Delsarte–Yudin bounds for 62 particles on the sphere S² with the attractive–repulsive power law r⁶ − 10r²

N = 62 classical particles lie on the unit sphere in ℝ³, and r is the chord between two. The energy E sums r⁶ − 10r² over all 1891 pairs, and E₀ is its minimum. Particles may coincide.

Bounds are rounded outwards (lower ones down, upper ones up). Gaps and the slack on the trial come from the printed bounds.

Write r⁶ − 10r² as f(t), with t = x·y = 1 − r²/2. The zonal polynomials of S² are P₁ = t, P₂ = (3t² − 1)/2, P₃ = (5t³ − 3t)/2, P₄ = (35t⁴ − 30t² + 3)/8, P₅ = (63t⁵ − 70t³ + 15t)/8, … By the addition theorem, each structure factor S_k = 1 + (1/31) Σ_pairs P_k(t) is a sum of squares. For h = Σ c_k P_k,
E = 1922 c₀ − 31 h(1) + Σ_pairs (f − h) + 31 Σ_(k≥1) c_k S_k,
so E₀ ≥ 1922 c₀ − 31 h(1) if h ≤ f and c₁, c₂, … ≥ 0. Numerically f = −4.00 − 8.80 P₁ + 16.0 P₂ − 3.20 P₃. The negative P₁ term rules out h = f.

Linear programs find h, and interval arithmetic proves h ≤ f. The dual optimum (uncertified) gives a particle w partners at each contact point t, and its first negative S_k shows the least degree worth trying next.
degree | t (w) with w ≥ 0.01 | f(t) | lower bound | next S_k ≤ −0.002 (k ≤ 30) | seconds
1 | 0.087 (61) | −12.172 | −23017 | S₂ = −29 | 0.04
2 | 0.225 (43.5), 1 (17.5) | −11.776, 0 | −15894 | – | 0.02

The best of 300 descents puts the particles on 3 sites, to within r = 0.02: 2 sites holding 21 and 1 site holding 20. Pairs of sites lie at t = 0.087 (×3). Its S_k start 24, 0.49, 15, 35, 27, 9.8. Its verified energy gives −15894 ≤ E₀ ≤ −15591. Random positions average −7564, so the correlation energy (the amount that the upper bound saves) is 8027. Relative to the correlation energy, the gap is 93% at degree 1 and 3.8% at 2.

A short certificate is exactly
h = −8.271 + 8.27 P₂,
with h ≤ f proved on 10 subintervals. It has h(1) = −0.001 against f(1) = 0, so E₀ ≥ −15897. Its slack on the trial is 306. From unrounded values, S₂ supplies 40.9% of that. The table shares out the rest, assigning the trial's pairs to the nearest local minimum of f − h.
t | P₂ | f | h | pairs | share of slack
0.225 | −0.424 | −11.776 | −11.778 | 1281 | 58.9%
1 | 1 | 0 | −0.001 | 610 | 0.2%

The same h gives E₀ ≥ −4.1355N² + 0.0005N for every N.
N | lower | trial's sites × occupancy | upper
60 | −14888 | 3×20 | −14605
61 | −15389 | 1×21 + 2×20 | −15092
62 | −15897 | 2×21 + 1×20 | −15591
63 | −16414 | 3×21 | −16103
64 | −16939 | 1×22 + 2×21 | −16614

Must particles come close? If all pairs have r ≥ r₀, h ≤ f is only needed there, and degree 30 gives E ≥ −15891 for r₀ = 0.05, E ≥ −15834 for r₀ = 0.1 and E ≥ −15271 for r₀ = 0.2. The last exceeds the upper bound, so every ground state has a pair with r < 0.2.